A lower bound from overlapping impurity models for a sawtooth ring of 7 triangles in the Hubbard model

The 14 sites have one orbital each, and the 21 bonds are 1–2–…–7, 1–7, 1–8, 1–9, 2–8, 2–10, 3–10, 3–11, 4–11, 4–12, 5–12, 5–13, 6–13, 6–14, 7–9 and 7–14. The Hamiltonian is H = −t Σ hᵢⱼ + U Σ nᵢ↑nᵢ↓, where hᵢⱼ = Σσ (c†ᵢσ cⱼσ + h.c.) hops along a bond. Here t = 1 and U = 3, so energies are in units of t.

We bound E₀, the lowest energy of this finite lattice model with 14 electrons, by writing H as small impurity models plus free electrons.

Bounds are rounded outwards (lower ones down, upper ones up). Gaps and their percentages come from the printed numbers.

The one-electron levels are −3.236, −2.530 (twice), −1.044 (twice), −0.104 (twice), 1.236, 1.283 (twice), 1.489 (twice) and 1.906 (twice), so 14 free electrons close a shell below a gap of 1.340. The best determinant found, which breaks spin symmetry with |n↑ − n↓| up to 0.41, gives −10.585 and a matrix-product state of bond dimension 320 gives E₀ ≤ −12.260. The difference, 1.675, serves as the correlation energy.

Let P be the spin-summed density matrix of free electrons at a temperature τ. For τ = 1, the best of seven tried for single sites, the chemical potential is 0.17 and the occupations, each rounded from its full value, are 1.94, 1.87 (×2), 1.54 (×2), 1.14 (×2), 0.51, 0.50 (×2), 0.42 (×2) and 0.30 (×2). In P, site i is tied to just one other orbital, its bath fᵢ ∝ Σ Pᵢⱼcⱼ over j ≠ i. Since 3n↑n↓ = 1.5(n − 1)² + 1.5(n − 1), we take from H, for each site, the two-orbital piece 1.5(nᵢ − 1)² − vΣσ(c†ᵢσfᵢσ + h.c.) + a(nᵢ − 1) + b(Σσ f†ᵢσfᵢσ − 1), with fᵢ normalized. What remains has no interaction, and the lowest energies of all the parts add up to a lower bound, although the fᵢ overlap. A piece's lowest energy is taken over all electron numbers. Below, fᵢ is row i of 100P, rounded and without its smallest entries, for the first of the equivalent sites; v, a and b are tuned; and the slack is the piece's mean in the symmetry-averaged trial state less its bound.

sites | fᵢ ∝ | v | a | b | energy ≥ | slack
1, 2, 3, 4, 5, 6, 7 | 37c₈ + 37c₉ + 33c₂ + 33c₇ − 4c₃ − 4c₆ − 4c₁₀ − 4c₁₄ | 0.81 | −0.26 | −0.55 | −1.0449 | 0.102
8, 9, 10, 11, 12, 13, 14 | 37c₁ + 37c₂ − 5c₉ − 5c₁₀ − 4c₃ − 4c₇ | 0.63 | −0.64 | −0.46 | −0.7200 | 0.066

The 14 pieces add up to at least −12.3543. H's one-body matrix less theirs has eigenvalues e = 0.6033, 0.8674 (twice), 0.8982 (twice), 0.9703, 0.9793 (twice), 0.9851 (twice), 1.0324 (twice) and 1.1359 (twice), and the remainder is Σ e(n − 1) over those orbitals. With 14 electrons Σ e(n − 1) is at least −1.202, so E₀ ≥ −1.202 − 12.3543 = −13.5563. The 14 pieces' slacks add up to 1.176, which is 91% of the 1.2963 between this and the upper bound. The pieces take so much hopping that the gap at the Fermi level shrinks from 1.340 to almost nothing in the remainder.

With P unrounded, τ sets how far the baths reach. A piece can also be a bond with its baths (orthogonalized to it and each other), any one-body terms and tuned shares of U. Each bound is found and verified in about 0.04 s for sites and 0.2 s for bonds, and gaps are shares of the correlation energy.

τ | neighbours' share of Σ Pᵢⱼ², i ≠ j | E₀ ≥ from 14 sites | gap | E₀ ≥ from 21 bonds | gap
0.1 | 81% | −14.086 | 109% | −13.101 | 50%
0.2 | 83% | −14.021 | 105% | −13.109 | 51%
0.3 | 86% | −13.915 | 99% | −13.145 | 53%
0.5 | 91% | −13.809 | 92% | −13.209 | 57%
0.7 | 95% | −13.784 | 91% | −13.196 | 56%
1 | 98% | −13.635 | 82% | −13.121 | 51%
2 | 99.8% | −13.726 | 88% | −13.088 | 49%

At τ = 2, the 35 connected triples with their baths (up to six orbitals, 16 s) give E₀ ≥ −12.698, a gap of 26%. Without baths, the bounds and gaps are −20.859 (513%) for sites, −19.163 (412%) for bonds, −13.678 (85%) for triples and −13.294 (62%) for connected sets of four. At best, −12.698 ≤ E₀ ≤ −12.260. At other U, the best of those temperatures give:

U | best determinant | E₀ ≤ | τ | E₀ ≥ from sites | gap | τ | E₀ ≥ from bonds | gap
0.5 | −19.4005 | −19.4490 | 0.2 | −19.5091 | 124% | 0.1 | −19.4761 | 56%
1 | −17.622 | −17.815 | 0.3 | −18.037 | 115% | 0.1 | −17.924 | 56%
2 | −14.079 | −14.848 | 1 | −15.573 | 94% | 0.1 | −15.258 | 53%
4 | −7.524 | −10.042 | 2 | −12.128 | 83% | 2 | −11.264 | 49%
8 | −3.538 | −5.094 | 2 | −8.120 | 194% | 2 | −6.909 | 117%